Ising model on the star lattice, with J₁, J₂, J₄, J₅, J₆ and J₇

The infinite star lattice has sites (0,−5), (−5,0), (5,0), (3,1), (1,3), (0,5), repeated with periods (4,4) and (−4,8), with metric R² = x² + xy + y². Each site has a spin σ = ±1, and H = Σ J σᵢσⱼ, counting each pair once, with couplings labelled by symmetry class.

class | R² | example | pairs per site
1 | 3 | (5,0) to (3,1) | 1
2 | 4 | (3,1) to (1,3) | 1/2
4 | 25 | (5,0) to (0,5) | 1
5 | 27 | (7,0) to (1,3) | 1
6 | 28 | (5,0) to (−1,4) | 1
7 | 39 | (−4,1) to (1,3) | 2

Bound the ground-state energy per site, E₀, for (J₁, J₂, J₄, J₅, J₆, J₇) = (5, −2, −1, −1, 1, 1), (4, 1, −1, 1, −1, −1), (8, 7, 2, 3, −3, 2), (10, 6, 3, −1, −4, 2) and (6, 4, −6, 2, −5, 5).

With spatial averages C = ⟨σᵢσⱼ⟩, the energy per site is E = J₁C₁ + (1/2)J₂C₂ + J₄C₄ + J₅C₅ + J₆C₆ + 2J₇C₇. An inequality that holds in every state of a small cluster can be averaged over all the cluster's symmetry images. That makes it a linear constraint on these moments in any configuration, periodic or not. Below, a, b, c, … are the values on a cluster's sites, in order, and brackets give the classes of their pairs. Each step adds a constraint that the last optimum violates, and minimizes E again. The steps were picked from a wider search, with the final certificate known.

For (5, −2, −1, −1, 1, 1), E = 5C₁ − C₂ − C₄ − C₅ + C₆ + 2C₇. Term by term, E ≥ −11 at the moments (C₁, C₂, C₄, C₅, C₆, C₇) = (−1, 1, 1, 1, −1, −1).
On the equilateral triangle a (4,−1), b (5,0), c (3,1) [all pairs in class 1], ⟨(a+b+c)²⟩ = 3 + 6C₁ ≥ 1, as the sum is odd, so L₁ = 1 + 3C₁ ≥ 0. It was −2 at the last optimum; now linear programming gives E ≥ −23/3 at (−1/3, 1, 1, 1, −1, −1).
On the triangle a (3,1), b (−4,3), c (1,3) [ac in class 2; bc in 4; ab in 7], (a+b−c)² ≥ 1 gives L₂ = 1 − C₂ − C₄ + C₇ ≥ 0. It was −2; now E ≥ −17/3 at (−1/3, 1, −1, 1, −1, −1).
On (7,0), (1,3), (0,5) [bc in 1; ab in 5; ac in 7], (a−b+c)² ≥ 1 gives L₃ = 1 − C₁ − C₅ + C₇ ≥ 0. It was −2/3; now E ≥ −5 at (−1/3, 1, −1/3, 1, −1, −1/3).
On a (−3,4), b (3,1), c (1,−4), d (−5,0) [ab in 5; cd, da in 6; bc in 7], one of a = b, b ≠ c, c ≠ d, d ≠ a must fail. Their failure rates obey (1 − C₅)/2 + (1 + C₇)/2 + 2(1 + C₆)/2 ≥ 1, or L₄ = 2 − C₅ + 2C₆ + C₇ ≥ 0. It was −4/3; now E ≥ −13/3 at (−1/3, 1, −1/3, 1, −1/3, −1/3).
The certificate is E + 13/3 = (11/6)L₁ + L₂ + (1/2)L₃ + (1/2)L₄, in which no term is negative. From above, a search of periodic cells suggests σ = −1 only where x + y ≡ 0, 3, 5 mod 8 (12-site cell). Per cell 8 of 12, 4 of 6, 0 of 12, 0 of 12, 8 of 12 and 16 of 24 pairs are antiparallel, and the moments are (−1/3, −1/3, 1, 1, −1/3, −1/3), so E₀ = −13/3.
Relative to the ordering energy (a uniformly random configuration’s energy minus this one’s), 13/3, the gap went 154%, 77%, 31%, 15%, 0, and dropping one constraint reopens it to 85% (L₁), 46% (L₂), 7.7% (L₃) or 15% (L₄). The simpler choice of σ = −1 only where 2x + y ≡ 4, 5 mod 6 (6-site cell) has moments (−1/3, −1, 1/3, −1/3, −1, −1/3), so the certificate's nonzero terms are L₂ = 4/3 and L₃ = 4/3, and it lies 4/3 + (1/2)·(4/3) = 2 above the lower bound.

For (4, 1, −1, 1, −1, −1), E = 4C₁ + (1/2)C₂ − C₄ + C₅ − C₆ − 2C₇. With L₁ to L₄, E ≥ −41/6 at (−1/3, −1, 1, −1, 1, 1).
On (4,−1), (5,0), (0,5) [ab in 1; bc in 4; ac in 6], (a+b−c)² ≥ 1 gives L₅ = 1 + C₁ − C₄ − C₆ ≥ 0. It was −4/3; now E ≥ −11/2 at (−1/3, −1, 1, −1, −1/3, 1).
On the sites of L₃, (a+b−c)² ≥ 1 gives L₆ = 1 − C₁ + C₅ − C₇ ≥ 0. It was −2/3; now E ≥ −29/6 at (−1/3, −1, 1, −1/3, −1/3, 1).
On the sites of L₂, (a−b+c)² ≥ 1 gives L₇ = 1 + C₂ − C₄ − C₇ ≥ 0. It was −2; now E ≥ −9/2 at (−1/3, −1/3, −1/3, −1/3, 1, 1).
On a (0,5), b (−4,3), c (3,1), d (4,−1) [cd in 1; ab, da in 6; bc in 7], one of a = b, b = c, c ≠ d, d = a must fail. Their failure rates obey 2(1 − C₆)/2 + (1 − C₇)/2 + (1 + C₁)/2 ≥ 1, or L₈ = 2 + C₁ − 2C₆ − C₇ ≥ 0. It was −4/3; now E ≥ −25/6 at (−1/3, 1/3, 1/3, −1/3, 1/3, 1).
On (3,−4), (5,0), (1,3) [bc in a further class 3, with R² = 13; ab in 6; ac in 7], (b+c−a)² ≥ 1 gives 1 − C₆ − C₇ + C₃ ≥ 0. On a (4,−1), b (5,0), c (3,1), d (−1,4), e (0,5) [ab, ac, bc, de in 1; cd, ce in 3; ad, be in 4; ae, bd in 6], ⟨(a+b+c−d−e)²⟩ = 5 + 8C₁ − 4C₄ − 4C₆ − 4C₃ ≥ 1, so 1 + 2C₁ − C₄ − C₆ − C₃ ≥ 0. Adding these two cancels C₃ and leaves L₉ = 2 + 2C₁ − C₄ − 2C₆ − C₇ ≥ 0. It was −2/3; now E ≥ −23/6 at (−1/3, −1, −1/3, −1, 2/3, 1/3).
The certificate is E + 23/6 = (4/3)L₁ + L₆ + (1/2)L₇ + (1/2)L₉. Take σ = −1 only where x ≡ 0, 5, 7 mod 12 (18-site cell). Per cell 12 of 18, 0 of 9, 0 of 18, 12 of 18, 12 of 18 and 0 of 36 pairs are antiparallel, and the moments are (−1/3, 1, 1, −1/3, −1/3, 1), so E₀ = −23/6.
Relative to the ordering energy, 23/6, the gap went 78%, 43%, 26%, 17%, 8.7%, 0, and dropping one constraint reopens it to 70% (L₁), 17% (L₆), 26% (L₇) or 8.7% (L₉). The simpler choice of σ = −1 only where x + y ≡ 0, 1, 3 mod 8 (12-site cell) has moments (−1/3, 1, 1/3, −1/3, −1/3, 1/3), so the certificate's nonzero terms are L₆ = 2/3, L₇ = 4/3 and L₉ = 4/3, and it lies 2/3 + (1/2)·(4/3) + (1/2)·(4/3) = 2 above the lower bound.

For (8, 7, 2, 3, −3, 2), E = 8C₁ + (7/2)C₂ + 2C₄ + 3C₅ − 3C₆ + 4C₇. With L₁ to L₉, E ≥ −109/6 at (−1/3, −1, −1, −1, 1, −1).
On the sites of L₂, (a+b+c)² ≥ 1 gives L₁₀ = 1 + C₂ + C₄ + C₇ ≥ 0. It was −2; now E ≥ −73/6 at (−1/3, 1/3, −1/3, −1, 1, −1).
On (4,−3), (7,0), (1,3) [all pairs in class 5], (a+b+c)² ≥ 1 gives L₁₁ = 1 + 3C₅ ≥ 0. It was −2; now E ≥ −61/6 at (−1/3, 1/3, −1/3, −1/3, 1, −1).
On (3,−4), (−4,1), (1,3) [all pairs in class 7], (a+b+c)² ≥ 1 gives L₁₂ = 1 + 3C₇ ≥ 0. It was −2; now E ≥ −59/6 at (−1/3, −1/3, −1/3, −1/3, 1, −1/3).
On (5,0), (7,0), (−1,4) [ab in 2; ac in 6; bc in a further class 8, with R² = 48], (a+b−c)² ≥ 1 gives 1 + C₂ − C₆ − C₈ ≥ 0. On a (4,−1), b (5,0), c (3,1), d (−3,4), e (0,7) [ab, ac, bc in 1; cd, ce, de in 5; ad, be in 7; ae, bd in 8], ⟨(a+b+c+d+e)²⟩ = 5 + 6C₁ + 6C₅ + 4C₇ + 4C₈ ≥ 1, so 2 + 3C₁ + 3C₅ + 2C₇ + 2C₈ ≥ 0. Adding these two with weights 2 and 1 cancels C₈ and leaves L₁₃ = 4 + 3C₁ + 2C₂ + 3C₅ − 2C₆ + 2C₇ ≥ 0. It was −4/3; now E ≥ −53/6 at (−1/3, 1/3, −1, −1/3, 1, −1/3).
On a (4,−1), b (5,0), c (7,0), d (3,1), e (8,1), f (1,3), g (0,5), add these lines, whose means follow the arrows:
  bd + ce + fg → 3C₁
  bc + df → 2C₂
  bg + de → 2C₄
  cf → C₅
  −(ae + ag) → −2C₆
  cg + ef → 2C₇
  bf + cd − (ac + af) → 0, in class 3
Over 2⁷ states the least sum is −4, so L₁₄ = 4 + 3C₁ + 2C₂ + 2C₄ + C₅ − 2C₆ + 2C₇ ≥ 0. It was −4/3; now E ≥ −47/6 at (−1/3, −7/9, 1/9, 1/9, 5/9, −1/3).
The certificate is E + 47/6 = (7/6)L₁ + (1/2)L₁₀ + (1/6)L₁₂ + (3/4)L₁₃ + (3/4)L₁₄. Take σ = −1 only at (9,−25), (7,−24), (7,−19), (0,−17), (1,−9), (0,−5), (−19,0), (19,0), (−9,1), (3,1), (−23,3), (1,3), (0,5), (−23,8), (−25,9), (0,17), with periods (4,4), (36,−36) (36-site cell). Per cell 24 of 36, 12 of 18, 24 of 36, 24 of 36, 12 of 36 and 48 of 72 pairs are antiparallel, and the moments are (−1/3, −1/3, −1/3, −1/3, 1/3, −1/3), so E₀ = −47/6.
Relative to the ordering energy, 47/6, the gap went 132%, 55%, 30%, 26%, 13%, 0, and dropping one constraint reopens it to 30% (L₁), 4.3% (L₁₀), 4.3% (L₁₂), 13% (L₁₃) or 13% (L₁₄). The simpler choice of σ = −1 only where 5x + y ≡ 4, 5, 7, 8, 17, 19 mod 24 (12-site cell) has moments (−1/3, 1/3, −1/3, −1/3, 1, −1/3), so the certificate's nonzero term is L₁₀ = 2/3, and it lies (1/2)·(2/3) = 1/3 above the lower bound.

For (10, 6, 3, −1, −4, 2), E = 10C₁ + 3C₂ + 3C₄ − C₅ − 4C₆ + 4C₇. With L₁ to L₁₄, E ≥ −35/3 at (−1/3, −1/3, −1/3, 1, 1, −1/3).
On a (1,−4), b (3,1), c (−3,4), d (−5,0) [bc in 5; cd, da in 6; ab in 7], one of a ≠ b, b = c, c = d, d = a must fail. Their failure rates obey (1 + C₇)/2 + (1 − C₅)/2 + 2(1 − C₆)/2 ≥ 1, or L₁₅ = 2 − C₅ − 2C₆ + C₇ ≥ 0. It was −4/3; now E ≥ −89/9 at (−1/3, −7/9, −1/3, 5/9, 7/9, 1/9).
The certificate is E + 89/9 = (26/9)L₁ + (1/3)L₈ + (7/3)L₁₀ + (1/3)L₁₄ + (4/3)L₁₅. Take σ = −1 only where 7x + y ≡ 1, 2, 3, 5, 9, 10, 18, 19, 23 mod 24 (36-site cell). Per cell 24 of 36, 14 of 18, 28 of 36, 8 of 36, 4 of 36 and 32 of 72 pairs are antiparallel, and the moments are (−1/3, −5/9, −5/9, 5/9, 7/9, 1/9), so E₀ = −89/9.
Relative to the ordering energy, 89/9, the gap went 18%, 0, and dropping one constraint reopens it to 48% (L₁), 2.2% (L₈), 11% (L₁₀), 4.5% (L₁₄) or 18% (L₁₅). The simpler choice of σ = −1 only where 4x − y ≡ 1, 4, 7, 8, 17, 19, 28, 29, 32, 35, 41, 43 mod 48 (24-site cell) has moments (−1/3, −1/3, −1/3, 1/3, 2/3, −1/3), so the certificate's nonzero term is L₈ = 2/3, and it lies (1/3)·(2/3) = 2/9 above the lower bound.

For (6, 4, −6, 2, −5, 5), E = 6C₁ + 2C₂ − 6C₄ + 2C₅ − 5C₆ + 10C₇. With L₁ to L₁₅, E ≥ −34/3 at (−1/3, −2/3, 2/3, −1/3, 0, −1/3).
On (1,−4), (−4,1), (3,1) [ab in 4; ac in 7; bc in a further class 9, with R² = 49], (a−b+c)² ≥ 1 gives 1 − C₄ + C₇ − C₉ ≥ 0. On a (4,−1), b (5,0), c (3,1), d (−1,4), e (0,5) [ab, ac, bc, de in 1; cd, ce in 3; ad, be in 4; ae, bd in 6], ⟨(a+b+c−d−e)²⟩ = 5 + 8C₁ − 4C₄ − 4C₆ − 4C₃ ≥ 1, so 1 + 2C₁ − C₄ − C₆ − C₃ ≥ 0. On a (5,0), b (7,0), c (3,1), d (1,3), e (0,7) [ac in 1; ab, cd in 2; ad, bc, de in 3; bd, ce in 5; ae in 7; be in 9], ⟨(a+b+c+d+e)²⟩ = 5 + 2C₁ + 4C₂ + 4C₅ + 2C₇ + 6C₃ + 2C₉ ≥ 1, so 2 + C₁ + 2C₂ + 2C₅ + C₇ + 3C₃ + C₉ ≥ 0. Adding these three with weights 1, 3 and 1 cancels C₃ and C₉ and leaves L₁₆ = 6 + 7C₁ + 2C₂ − 4C₄ + 2C₅ − 3C₆ + 2C₇ ≥ 0. It was −5/3; now E ≥ −11 at (1/9, −7/9, 5/9, −1/3, 5/9, −1/3).
On a (0,−5), b (5,−5), c (1,−4), d (3,−4), e (−1,−3), f (4,−3), g (−3,−1), k (4,−1), l (−5,0), m (5,0), o (−4,1), p (3,1), r (−4,3), s (1,3), t (−3,4), u (−1,4), v (−5,5), w (0,5), add:
  7(ac + ae + bd + bf + gl + km + lo + mp + rv + sw + tv + uw) + 6(ce + df + go + kp + rt + su) → 120C₁
  4(cd + eg + fk + or + ps + tu) → 24C₂
  −10(ab + al + bm + co + dp + ef + gt + ku + lv + mw + rs + vw) → −120C₄
  8(ck + dg + er + fs + ou + pt) → 48C₅
  −10(af + ao + be + bp + cl + dm + gv + kw + lt + mu + rw + sv) → −120C₆
  6(cp + cr + do + ds + ek + et + fg + fu + gu + kt + os + pr) → 72C₇
  5(cf + cg + de + dk + eo + fp + gr + ks + ot + pu + ru + st) − 5(ad + ag + bc + bk + el + fm + lr + ms + ov + pw + tw + uv) → 0, in class 3
Over 2¹⁸ states the least sum is −168, so L₁₇ = 7 + 5C₁ + C₂ − 5C₄ + 2C₅ − 5C₆ + 3C₇ ≥ 0. It was −4/9; now E ≥ −32/3 at (0, −1, 1/3, 0, 2/3, −1/3).
The certificate is E + 32/3 = (1/2)L₅ + (3/4)L₇ + (8/3)L₁₂ + (1/4)L₁₆ + (3/4)L₁₇. Take σ = −1 only where 4x − y ≡ 1, 4, 7, 8, 13, 19, 28, 29, 32, 35, 41, 47 mod 48 (24-site cell). Per cell 12 of 24, 12 of 12, 8 of 24, 12 of 24, 4 of 24 and 32 of 48 pairs are antiparallel, which matches the optimum, so E₀ = −32/3.
Relative to the ordering energy, 32/3, the gap went 6.3%, 3.1%, 0, and dropping one constraint reopens it to 2.3% (L₅), 4.7% (L₇), 48% (L₁₂), 3.1% (L₁₆) or 3.1% (L₁₇). For general couplings the multipliers are (J₁ + 2J₂ + 4J₄ − 7J₅ − 5J₆)/2 on L₅, (9J₂ − 5J₁ − 2J₄ − 9J₅ − 3J₆)/20 on L₇, (9J₂ + 8J₄ − 24J₅ − 8J₆ + 20J₇)/30 on L₁₂, (J₂ + 2J₄ − J₅ − 2J₆)/5 on L₁₃, (5J₁ − J₂ − 2J₄ + J₅ + 7J₆)/20 on L₁₆ and (3J₅ + J₆ − J₁ − J₂ − 2J₄)/4 on L₁₇. Varying J₄ alone, the proof holds for −6 ≤ J₄ ≤ −9/2.

The searches whose results were kept took 2 s.